Magnetization steps of spins 3/2 on a sawtooth chain of 5 triangles

All 11 sites have spin s = 3/2. H = Σ J Sᵢ·Sⱼ over 15 bonds:
J = 3 on 1–2, 2–3, 3–4, 4–5, 5–6, 6–7, 7–8, 8–9, 9–10, 10–11
J = 1 on 1–3, 3–5, 5–7, 7–9, 9–11
Bound the lowest energy E(S) of each total spin. With M the total Sᶻ, which M are provably the ground state's in H − hM?

Bounds on E(S) are rounded outwards (lower ones down, upper ones up), and the largest ε is rounded up. Gaps, steps and percentages come from the printed numbers.

The polarized state has E(33/2) = 10×6.75 + 5×2.25 = 78.75. A magnon Σ uᵢS⁻ᵢ lowers this by ε if εuᵢ = Σⱼ J sⱼ(uᵢ − uⱼ). Here Σⱼ J sⱼ is 6 on {1,11}, 9 on {2,4,6,8,10} and 12 on {3,5,7,9}. The largest ε is just under 17.8603. With each spin split into 2s spins 1/2, magnons are bosons whose hard cores and SᶻSᶻ repulsion (J > 0) only raise the energy, so E(33/2 − k) ≥ 78.75 − 17.8603k, and ε is the saturation field.

For S = 7/2, split H − 3M into solvable pieces, whose minima add up to a lower bound. S(A) sums the spins on the sites A, and a ⊗ b → c gives the sizes of two spins and of their sum. M′ is a piece's own M:
  1.5 S₁·S₂ − 1.5M′ is least at 3/2 ⊗ 3/2 → 0: 1.5×(−3.75) − 1.5×0 = −5.625; likewise S₁₀·S₁₁
  0.5 S₂·S(1,3) is least at 3/2 ⊗ 3 → 3/2: 0.5×(−6) = −3; likewise S₁₀·S(9,11)
  1.5 S₃·S(2,4) is least at 3/2 ⊗ 3 → 3/2: 1.5×(−6) = −9; likewise S₉·S(8,10)
  0.5 S₄·S(3,5) is least at 3/2 ⊗ 3 → 3/2: 0.5×(−6) = −3; likewise S₈·S(7,9)
  1.5 S₅·S(4,6) − 1.5M′ is least at 3/2 ⊗ 3 → 3/2: 1.5×(−6) − 1.5×(3/2) = −11.25; likewise S₇·S(6,8)
  0.5 S₆·S(5,7) is least at 3/2 ⊗ 3 → 3/2: 0.5×(−6) = −3
  0.5 S(1,2,3)² − 1.5M′ is least at spin 1/2: 0.5×0.75 − 1.5×(1/2) = −0.375; likewise S(9,10,11)²
  0.5 S(3,4,5)² − 1.5M′ is least at spin 1/2: 0.5×0.75 − 1.5×(1/2) = −0.375; likewise S(7,8,9)²
  0.5 S(5,6,7)² is least at spin 1/2: 0.5×0.75 = 0.375
Bonds in several pieces get their full J: 1.5 + 1 + 0.5 = 3 on 1–2, 2–3, 3–4, 4–5, 5–6 (and bonds equivalent by symmetry). The pieces' fields total 2×1.5 = 3 on every site. Subtract the squares' s(s+1) terms, 28.125. The sum is −2×5.625 − 2×3 − 2×9 − 2×3 − 2×11.25 − 3 − 2×0.375 − 2×0.375 + 0.375 − 28.125 = −96, so at M = S, E(S) ≥ −96 + 3S.

A moment bound minimizes ⟨H⟩ requiring only ⟨O†O⟩ ≥ 0 for spin polynomials O of a given degree, and that S² acts as S(S+1) in the moments used. From degree 2 it also uses two facts about a sector's lowest state: ⟨[H, Sᵢ·Sⱼ×Sₖ]⟩ = 0, and ⟨[O, [H, O]]⟩ ≥ 0 for O = Σ c Sᵢ·Sⱼ. At S = 7/2 the sizes are 30 (<0.1 s) and 820 (1 s) moments. Certified bounds on E(S), with the pieces retuned for each S:
S | multiplets | magnons ≥ | pieces ≥ | degree 1 ≥ | degree 2 ≥ | trial ≤
31/2 | 10 | 60.88 | 59.25 | 27.33 | 60.02 | 60.89
29/2 | 55 | 43.02 | 39.75 | 11.59 | 42.58 | 43.58
27/2 | 220 | 25.16 | 21.25 | −3.00 | 26.39 | 27.50
25/2 | 704 | 7.30 | 4.17 | −16.44 | 11.40 | 12.75
23/2 | 1892 | −10.56 | −11.31 | −28.76 | −2.40 | −0.90
21/2 | 4400 | −28.42 | −25.95 | −39.99 | −15.02 | −13.50
19/2 | 9020 | −46.28 | −39.75 | −50.14 | −26.49 | −24.87
17/2 | 16,500 | −64.14 | −50.88 | −59.23 | −36.81 | −35.13
15/2 | 27,148 | −82.00 | −61.58 | −67.27 | −46.00 | −44.34
13/2 | 40,348 | −99.86 | −70.18 | −74.27 | −54.09 | −52.46
11/2 | 54,220 | −117.72 | −77.50 | −80.23 | −61.10 | −59.52
9/2 | 65,680 | −135.58 | −82.25 | −85.15 | −67.00 | −65.54
7/2 | 71,060 | −153.44 | −85.50 | −89.02 | −71.71 | −70.46
5/2 | 67,232 | −171.30 | −86.25 | −91.86 | −75.14 | −74.22
3/2 | 52,844 | −189.16 | −86.25 | −93.76 | −77.20 | −76.66
1/2 | 29,150 | −207.02 | −86.25 | −93.04 | −76.98 | −76.29

Relative to the spectrum's width, about 78.75 + 76.66 = 155.41, the worst gaps to the trial energies are 84% for magnons (at S = 1/2), 12% for pieces (at S = 11/2), 22% for degree 1 (at S = 31/2) and 1.1% for degree 2 (at S = 17/2).

M = S is lowest wherever its trial energy − hS is below the lower bound − hS′ of every other spin S′. That proves these steps below saturation:
  M = 3/2 between h = −76.66 + 76.98 = 0.32 and −75.14 + 76.66 = 1.52
  M = 29/2 between h = 43.58 − 26.39 = 17.19 and 60.88 − 43.58 = 17.3
The widest of these, at 1/11 of the full M, spans 6.7% of the saturation field. The table leaves M = 1/2, 5/2, 7/2, 9/2, 11/2, 13/2, 15/2, 17/2, 19/2, 21/2, 23/2, 25/2, 27/2 and 31/2 undecided.